Zero-point isotope shift between ¹⁴N³⁵Cl⁺ and ¹⁴N³⁷Cl⁺

The ²Π state of ¹⁴N³⁵Cl⁺, not rotating and with electron spin ignored, is modelled in cm⁻¹ on the whole line by

H = −8.91856 d²/dx² + V, V = 36830y² + 4700y³ − 300y⁴ − 6200y⁵, y = 1 − e⁻ˣ < 1.

Here x = 2.3(r − 1.495) for a bond length r in Å, and the reduced mass 9.99902 u gives the kinetic coefficient K = 8.91856. V was fitted to B3LYP/def2-TZVPP energies from 1.31 to 1.81 Å (rms error 10 cm⁻¹ about its unrounded minimum) and made to keep a single well outside that range; the rounded numbers define H.

For ¹⁴N³⁷Cl⁺ (reduced mass 10.1559 u) V is the same and K = 8.78079. With E(K) the lowest eigenvalue, bound Δ = E(8.91856) − E(8.78079), and the rms spread of r in ¹⁴N³⁵Cl⁺. All claims are about this model, not about experiment.

Bounds, including derived ones and any figure marked "at least", are rounded outwards (lower ones down, upper ones up). Percentages of Δ come from the printed bounds, and ⟨V⟩ is the printed upper bound less the kinetic energy.

Sturm's theorem gives V ≥ 35030y², a Morse curve, so at each K used below

E(K) ≥ √(35030K) − K/4.

This is 556.7 for ¹⁴N³⁵Cl⁺ and 552.4 for ¹⁴N³⁷Cl⁺. The state exp(−px − be⁻ˣ) has kinetic energy Kp/2. For ¹⁴N³⁵Cl⁺, p = 63.79 and b = 64.2 give 284.4575 and ⟨V⟩ ≈ 286.6079, so E ≤ 571.0654, with energy variance 50.97. For ¹⁴N³⁷Cl⁺, p = 64.29 and b = 64.7 give 282.2585 and ⟨V⟩ ≈ 284.3946, so E ≤ 566.6531, with energy variance 49.86. From V ≥ 35000y², the next levels are at least 1656 and 1643. Temple's inequality subtracts 50.97/1084.9 and 49.86/1076.3, leaving the lower bounds 571.0183 and 566.6067.

Subtracting gives −10 ≤ Δ ≤ 19 with the Morse bound, which does not even fix the sign. But H is linear in K, so E(K) is concave, and the slope Δ/0.13777 lies between those of chords reaching a distance h further out on either side, to fictitious masses. Errors in E are then multiplied by 0.13777/h, while curvature costs more as h grows. With h = 4, the Morse formula gives E(12.91856) ≥ 669.4 and E(4.78079) ≥ 408, so

(669.4 − 571.0654)/4 ≤ Δ/0.13777 ≤ (566.6531 − 408)/4, or 3.3 ≤ Δ ≤ 5.5.

The table repeats this with three grades of bound on E, each also calculated at the fictitious masses. The last multiplies the trial state by a sextic in y (5 ms per mass), which gives [571.050649, 571.050651] and [566.638561, 566.638563] for the two real ones.

Δ from | Morse | Temple | Temple, 7 functions
subtraction | [−10, 19] | [4.365, 4.459] | [4.412086, 4.412090]
h = 4 | [3.3, 5.5] | [3.9, 5.2] | [3.9, 5.2]
h = 1 | [2.1, 6.5] | [4.27, 4.58] | [4.27, 4.57]
h = 0.4 | [−0.8, 9.3] | [4.32, 4.50] | [4.34, 4.49]
h = 0.09 | [−18, 27] | [4.31, 4.52] | [4.383, 4.441]
h = 0.02 | [−95, 104] | [4.06, 4.76] | [4.392, 4.433]

With the Morse bound, chords at h = 4 narrow the width from 657% of Δ to 50%. With Temple's, subtraction (2.1% of Δ) beats the best chords (4.1%, at h = 0.4). With 7 functions, subtraction (9.1×10⁻⁵% of Δ) beats the best chords (0.93%, at h = 0.02). The table's best ends give 4.412086 ≤ Δ ≤ 4.412090 cm⁻¹. The harmonic rule √36830·(√8.91856 − √8.78079) = 4.44391 is too high by at least 0.031; less the Morse term 0.13777/4 it is 4.40947, too low by at least 0.0026.

The slope dE/dK is ⟨−d²/dx²⟩. Chords to K = 8.91856 ± 0.009, with 11 functions, put it between 31.8918 and 31.9082, so Heisenberg's inequality gives Var x ≥ 1/(4·31.9082). In the other direction, the sum rule Σₙ(Eₙ − E₀)|x₀ₙ|² = 8.91856 gives Var x ≤ 8.91856/(E₁ − E₀). From V ≥ 35000y², E₂ ≥ 2737, and Lehmann's method with 10 functions proves E₁ − E₀ ≥ 1131. Dividing by the scale 2.3 Å⁻¹, the rms spread of r in ¹⁴N³⁵Cl⁺ lies in [3.848, 3.861] pm. A grid solution has 3.855 pm, with 0.62% of the sum rule beyond n = 1 (both uncertified). The harmonic value 3.8351 pm is too low by at least 0.012 pm.

Gaps and ratios use the printed bounds unless stated. Intermediate decimals and uncertified values are each rounded from full precision.